Entropy of a four-state model with exclusions up to second neighbours on the square lattice

Each site of the infinite square lattice is in one of the states a, b, c, d. Horizontal, vertical and diagonal neighbours may not form the pairs cc, cd or dd, in either order. All allowed configurations have weight 1. Bound κ = lim Z^(1/N), where Z sums these weights on a rectangle of N sites with free boundaries. The entropy per site is ln κ.

Bounds are rounded outwards (lower ones down, upper ones up). Gaps and percentages come from the printed numbers.

Let λₙ and μₙ be the growth factors of Z per row on an open strip and on a cylinder, with rows of n sites. Building Z column by column instead uses a matrix S that is symmetric, because the weights are mirror symmetric. Rayleigh's principle for S, with half of a strip as trial vector, gives κ^(n−m) ≥ λₙ/λₘ for odd m < n, and tr Sⁿ gives κⁿ ≤ μₙ for even n (Calkin–Wilf).

Each growth factor is the top eigenvalue of a transfer matrix T. Rows equivalent under spatial symmetry, exchanging c with d or exchanging a with b form one class, as do those joined by a slash, which continue alike. Entry (i, j) sums the weights of all rows of class j that can follow one of class i. Rows that are forbidden, or that nothing can follow, are left out.

Strip of 1, on a, c: T = [2 2; 2 0], so λ₁ = 1 + √5 ≈ 3.2361.
Strip of 2, on aa, ab, ac: T = [2 2 8; 2 2 8; 2 2 0], so λ₂ = 8. Closing it changes nothing, so μ₂ = λ₂.
Strip of 3, on aaa/aab/aba, aac/abc, aca/acb/cac/cad: T = [8 16 16; 8 8 0; 8 0 0] has the characteristic factor x³ − 16x² − 192x + 1024, so λ₃ ≈ 22.509.
Cylinder of 3, on aaa/aab, aac/abc: T = [8 24; 8 0], so μ₃ = 4 + 4√13 ≈ 18.422.
Strip of 4, on aaaa/aaab/aaba/aabb/abab/abba, aaac/aabc/abac/abbc, aaca/aacb/abca/abcb, acac/acad/acbc/acbd/caac/caad/cabc/cabd: T = [16 32 32 48; 16 16 16 0; 16 16 0 0; 16 0 0 0] maps (44, 23, 18, 12) to (2592, 1360, 1072, 704), so 704/12 ≤ λ₄ ≤ 1072/18. Numerically, λ₄ ≈ 59.045.
Cylinder of 4, on aaaa/aaab/aabb/abab, aaac/aabc/abac, acac/acad/acbc/acbd: T = [16 64 32; 16 16 0; 16 0 0] has the characteristic factor x³ − 32x² − 1280x + 8192, so μ₄ ≈ 53.174.

Each eigenvalue lies between a Rayleigh quotient and the largest ratio (Tv)ᵢ/vᵢ of a positive vector (Collatz–Wielandt), and what follows uses those enclosures unrounded, or the exact values. The table takes the best m, and gives the least gap so far in ln κ over the entropy, Δ ≈ 0.988 per site. The time at n = 5 includes finding μ₅.
n | m | κ ≥ | κ ≤ | gap/Δ | time
2 | 1 | 2.4721 | 2.8285 | 14% | <0.01 s
3 | 1 | 2.6373 | – | 7.1% | <0.01 s
4 | 1 | 2.6326 | 2.7004 | 2.4% | <0.01 s
5 | 3 | 2.6708 | – | 1.1% | 0.01 s
6 | 3 | 2.6698 | 2.6876 | 0.63% | 0.05 s
7 | 5 | 2.6811 | – | 0.25% | 0.04 s
8 | 5 | 2.68092 | 2.68571 | 0.17% | 2 s
9 | 7 | 2.6841 | – | 0.061% | 2 s

Parity matters here: λ₃/λ₂ = 2.814 exceeds κ and μ₃^(1/3) = 2.641 is below κ. The trial vector may also weight the states a, b, c, d along each side of the strip: (2, 2, 1, 1) lifts √(λ₃/λ₁) from 2.6373 to 2.6833, and (1, 3, 1, 1) lifts √(λ₅/λ₃) from 2.67082 to 2.68517.

Altogether 2.68517 ≤ κ ≤ 2.68571, so 0.98774 ≤ ln κ ≤ 0.98795. Averaging each interaction independently, like Pauling, gives κ ≈ 4 × (3/4)² × 9/16 = 1.2656, whose logarithm lies 76% of Δ below the lower bound.